The order of the low levels of CLi⁷⁺ at R = 0.6 bohr

Two electrons move in the continuum around fixed nuclei: C and Li are a distance R apart, where R = 0.6. In atomic units Ĥ = h₁ + h₂ + 1/r₁₂, with h = −∇²/2 − 6/r_C − 3/r_Li. Energies omit the nuclear repulsion, 18/0.6 = 30. The point group is C∞v, of whose rotations about the z axis only multiples of 45° are used to sort the states. Levels are numbered 1¹Σ⁺, 2¹Σ⁺, … in each sector. How much of their order can be proved?

Bounds are rounded outwards (lower ones down, upper ones up). Gaps come from the printed numbers.

The states of h below −1.98 are counted by the eigenvalues above 1 of its Birman–Schwinger kernel. Expanding that in 1300 Sturmians, with a bound on the rest, shows that eigenvalue number 31 is at most 0.941, so there are only 30: 10×σ + 6×π + 3×δ + φ. Gaussian orbitals |i⟩ approximate those, and 7×σ + 3×π + δ more allow for correlation. Bounds on their residuals prove h ≥ Σ eᵢ|i⟩⟨i| − 1.98(1 − P), where P projects on all 45. These are the main ones used below, with their radius about the centre of charge, their mean inverse distance from each kind of centre (which shows where they sit) and their e:

orbital | √⟨r²⟩ | ⟨1/r_C⟩ | ⟨1/r_Li⟩ | e
1σ | 0.337 | 5.90 | 1.81 | −23.162
2σ | 0.571 | 2.06 | 3.54 | −12.331
1π | 0.748 | 1.73 | 1.42 | −8.307
3σ | 0.991 | 1.66 | 1.00 | −7.248
4σ | 1.1 | 1.22 | 1.30 | −5.001
5σ | 1.4 | 0.94 | 1.20 | −4.898
2π | 1.2 | 1.02 | 1.06 | −4.607
1δ | 1.3 | 0.90 | 0.86 | −4.220
3π | 1.7 | 0.84 | 0.74 | −3.949
6σ | 2.0 | 0.80 | 0.58 | −3.562

Without repulsion a configuration has its bare energy, the sum of its e. A state with an electron outside P is only known to lie above −23.162 − 1.98 = −25.142, a ceiling on every bound from these orbitals. Bazley's projection restores part of the repulsion: by Cauchy–Schwarz, 1/r₁₂ is at least the operator that is (Q r₁₂ Q)⁻¹ on a set Q of configurations and 0 elsewhere, so that replacement lowers every level. Here Q holds all 2025 products, and the true Ĥ in the same space gives upper bounds (22 s). Each gap is relative to the level's distance below the one-electron ion at −23.158.

level | leading configuration (uncertified) | its bare energy | lower | upper | gap
1¹Σ⁺ | (1σ)² 99% | −23.162 − 23.162 = −46.324 | −43.035 | −42.788 | 1.3%
1³Σ⁺ | 1σ 2σ over 99% | −23.162 − 12.331 = −35.493 | −33.941 | −33.919 | 0.20%
2¹Σ⁺ | 1σ 2σ 98% | −23.162 − 12.331 = −35.493 | −33.536 | −33.427 | 1.1%
1³Π | 1σ 1π 99% | −23.162 − 8.307 = −31.469 | −30.003 | −29.979 | 0.35%
1¹Π | 1σ 1π 97% | −23.162 − 8.307 = −31.469 | −29.824 | −29.761 | 0.95%
2³Σ⁺ | 1σ 3σ 98% | −23.162 − 7.248 = −30.410 | −29.171 | −29.156 | 0.25%
3¹Σ⁺ | 1σ 3σ 97% | −23.162 − 7.248 = −30.410 | −28.994 | −28.942 | 0.90%
3³Σ⁺ | 1σ 5σ 89% | −23.162 − 4.898 = −28.060 | −27.258 | −27.239 | 0.47%
4¹Σ⁺ | 1σ 5σ 96% | −23.162 − 4.898 = −28.060 | −27.193 | −27.155 | 0.95%
4³Σ⁺ | 1σ 4σ 88% | −23.162 − 5.001 = −28.163 | −27.096 | −27.069 | 0.69%
5¹Σ⁺ | 1σ 4σ 95% | −23.162 − 5.001 = −28.163 | −27.061 | −27.020 | 1.1%
2³Π | 1σ 2π 97% | −23.162 − 4.607 = −27.769 | −26.842 | −26.811 | 0.85%
2¹Π | 1σ 2π 97% | −23.162 − 4.607 = −27.769 | −26.825 | −26.785 | 1.1%
1³Δ | 1σ 1δ 98% | −23.162 − 4.220 = −27.382 | −26.543 | −26.516 | 0.80%
1¹Δ | 1σ 1δ 97% | −23.162 − 4.220 = −27.382 | −26.540 | −26.511 | 0.86%
3³Π | 1σ 3π 97% | −23.162 − 3.949 = −27.111 | −26.366 | −26.345 | 0.66%
3¹Π | 1σ 3π 94% | −23.162 − 3.949 = −27.111 | −26.322 | −26.287 | 1.1%
5³Σ⁺ | 1σ 6σ 96% | −23.162 − 3.562 = −26.724 | −26.067 | −26.052 | 0.52%

The same calculation puts every other level at −26.018 or above, so exactly 5·1 + 4·2 + 5·3 + 4·6 = 52 states lie lower, counting each level's spin and spatial degeneracy. The proved order is 1¹Σ⁺ < 1³Σ⁺ < 2¹Σ⁺ < 1³Π < 1¹Π < 2³Σ⁺ < 3¹Σ⁺ < 3³Σ⁺ < 4¹Σ⁺ < 4³Σ⁺ < 5¹Σ⁺ < {2³Π, 2¹Π} < {1³Δ, 1¹Δ} < 3³Π < 3¹Π < 5³Σ⁺, with overlapping enclosures in braces. Repulsion puts 4¹Σ⁺ below 5¹Σ⁺, although 1σ 5σ starts 0.103 above 1σ 4σ.

Separate Temple–Lehmann bounds with correlated Gaussians narrow 1¹Σ⁺ to [−42.7970625, −42.7970461], 1³Σ⁺ to [−33.920904, −33.920754], 2¹Σ⁺ to [−33.43435, −33.43389] and 1³Π to [−29.982619, −29.981867].

Where one configuration makes up at least half of both a triplet and a singlet of the same symmetry, the best of these enclosures test Hund's rule. The means are those of the pure configuration in each spin:

configuration | levels | ⟨r₁₂⟩ | ⟨1/r₁₂⟩ | singlet − triplet | lower level
1σ 2σ | 1³Σ⁺, 2¹Σ⁺ | 0.721, 0.641 | 1.59, 2.12 | [0.486404, 0.487014] | triplet
1σ 1π | 1³Π, 1¹Π | 0.775, 0.718 | 1.53, 1.82 | [0.157867, 0.221619] | triplet
1σ 3σ | 2³Σ⁺, 3¹Σ⁺ | 0.916, 0.893 | 1.29, 1.57 | [0.162, 0.229] | triplet
1σ 5σ | 3³Σ⁺, 4¹Σ⁺ | 1.41, 1.41 | 0.853, 0.927 | [0.046, 0.103] | triplet
1σ 4σ | 4³Σ⁺, 5¹Σ⁺ | 1.09, 1.08 | 1.13, 1.22 | [0.008, 0.076] | triplet
1σ 2π | 2³Π, 2¹Π | 1.21, 1.20 | 0.993, 1.03 | [−0.014, 0.057] | undecided
1σ 1δ | 1³Δ, 1¹Δ | 1.30, 1.30 | 0.899, 0.909 | [−0.024, 0.032] | undecided
1σ 3π | 3³Π, 3¹Π | 1.60, 1.59 | 0.788, 0.858 | [0.023, 0.079] | triplet